First hole band in a continuum model of twisted bilayer WSe₂ at 2.5°

Take a moiré period of 7.6 nm and a mass of 0.43 mₑ, rounded so that a wave p = (h, j), in reciprocal vectors 60° apart, costs 81|p|² = 81(h² + hj + j²) meV. Summing over g = (1, 0), (−1, 1), (0, −1), and with illustrative couplings, one valley's holes see −42 Σ cos(g·r + 75°) in layer 1 and −42 Σ cos(g·r − 75°) in layer 2. Tunnelling out of layer 2 multiplies by −18 Σ exp(iq·r), over q = (−1/3, −1/3), (2/3, −1/3), (−1/3, 2/3). Bloch vector k has p = k + G + K in layer 1 and k + G − K in layer 2, with K = (1/3, 1/3). G is any reciprocal vector. With bands E₁(k) ≤ E₂(k) ≤ …, bound the first one's width W and the gap Δ = min E₂ − max E₁, and test whether the band is topological.

Bounds not marked as approximate are rounded outwards (lower ones down, upper ones up), scaled squared distances up and margins down. Percentages and bounds on W and Δ come from the printed numbers.

The potential is at least −89.1 and the tunnelling at most 54 in norm, so H ≥ 81|p|² − 143.1. Using that on the waves beyond a cutoff, in the Schur complement, gives a lower matrix to set against Ritz's. At Γ and ±K, combine each wave with its turns by 120°, which takes (1, 0) to (−1, 1), and by 240°, weighted by 1, ωᵐ and ω²ᵐ, with ω = exp(2πi/3). H conserves this rotation index m, and the waves with |p|² ≤ 1/3 give these small matrices:

k | m | layer: diagonal entry | size of coupling | lowest level ≤ | with more waves
Γ | 0 | 1: 27 − 42 cos 75° ≈ 16.13; 2: 27 − 42 cos 75° ≈ 16.13 | 36 | −19.8 | [−29.1, −29.0]
Γ | 1 | 1: 27 − 42 cos 195° ≈ 67.57; 2: 27 − 42 cos 195° ≈ 67.57 | 18 | 49.6 | [11.3, 11.4]
Γ | 2 | 1: 27 − 42 cos 315° ≈ −2.698; 2: 27 − 42 cos 315° ≈ −2.698 | 18 | −20.6 | [−25.7, −25.6]
K | 0 | 1: 27 − 42 cos 75° ≈ 16.13; 2: 0 | 18√3 | −24.1 | [−40.3, −40.2]
K | 1 | 1: 27 − 42 cos 315° ≈ −2.698 | – | −2.6 | [−18.8, −18.7]
K | 2 | 1: 27 − 42 cos 195° ≈ 67.57 | – | 67.6 | [19.3, 19.4]

Inversion with the layers swapped gives −K the levels of K, with the same m. In the whole zone |k| ≤ 1/√3, and one lower matrix serves for all levels below −16 if the omitted waves lie higher:

waves | omitted waves at least | upper − lower for E₁ and E₂ at the corners
24 | 81(√(13/3) − 1/√3)² − 143.1 ≈ 40 | up to about 6.8
42 | 81(√(19/3) − 1/√3)² − 143.1 ≈ 162 | up to about 0.18
72 | 81(√(31/3) − 1/√3)² − 143.1 ≈ 420 | up to about 0.0015

The symmetry k → −k, the rotations and a mirror with complex conjugation leave 1/12 of the zone, a triangle with corners Γ = (0, 0), M = (1/2, 0) and K = (1/3, 1/3). Cut it into cells, and let μ ≤ E₁ be the lower matrix's least eigenvalue. For any point c, μ − 81|k − c|² is concave in k, so its least value at the corners bounds the whole cell. With rounded entries, four triangles give E₁ ≥ −41.1:

corners | μ there | c | 81 × squared distance to c | least difference
Γ, M, (1/6, 1/6) | −29.1, −39.6, −37.4 | (0.38, 0) | 11.7, 1.2, 3.1 | −40.8
(1/6, 1/6), (1/3, 1/12), K | −37.4, −38.9, −40.3 | (0.32, 0.25) | 3.6, 2.1, 0.7 | −41.0
(1/3, 1/12), (5/12, 1/6), K | −38.9, −39.9, −40.3 | (0.33, 0.24) | 2.0, 0.6, 0.8 | −41.1
(1/3, 1/12), M, (5/12, 1/6) | −38.9, −39.6, −39.9 | (0.45, 0.1) | 1.3, 0.7, 0.3 | −40.3

From above, freeze each cell's lowest state at its centre. Its energy is convex in k, so the corners prove E₁ ≤ −27.1:

corners | frozen state's energy there
Γ, (1/4, 0), (1/12, 1/12) | −27.1, −35.5, −32.9
(1/12, 1/12), (1/4, 0), (1/6, 1/6) | −32.9, −35.5, −36.8
(1/6, 1/6), M, K | −36.1, −37.2, −38.6
(1/4, 0), M, (1/6, 1/6) | −35.9, −38.2, −35.8

E₂ is bounded from below like E₁, after adding to the lower matrix a large multiple of the projector on the centre's lowest state, which has rank one. Conversely, E₁ ≤ −40.290 at K, E₁ ≥ −29.046 at Γ and E₂ ≤ −25.697 at Γ, so Δ ≤ 3.349 and W ≥ 11.244. The slack is the distance to that, as a share of it. Now bisect the worst cell repeatedly, each half keeping its parent's bound if that is better. Here the corner values and distances aren't rounded.

triangles, at most | min E₁ ≥ | max E₁ ≤ | min E₂ ≥ | W ≤ | slack | time
4 | −41.0 | −27.1 | −26.9 | 13.9 | 24% | 0.2 s
16 | −40.303 | −29.042 | −25.701 | 11.261 | 0.15% | 0.7 s

So 11.244 ≤ W ≤ 11.261 and 3.341 ≤ Δ ≤ 3.349 meV. The band is isolated, with Δ/W ≥ 0.29, and has m = 0, 0 and 0 at Γ, K and −K. Up to sign, their sum is the Chern number modulo 3, so that is a multiple of 3, perhaps zero.

As the bias (half of which is added to layer 1, and half taken from the last layer) varies from its 0 meV, these are the lowest state's m and the least margin by which it lies below the next:

bias | Γ | K | −K
0 | 0, by 3.3 | 0, by 21 | 0, by 21
5 | 0, by 3.0 | 0, by 24 | 0, by 18
15 | 0, by 1.2 | 0, by 32 | 0, by 12
40 | 2, by 4.7 | 0, by 49 | 0, by 0.61
80 | 2, by 11 | 0, by 54 | 1, by 9.5

So bands 1 and 2 touch at Γ between 15 and 40, and at −K between 40 and 80.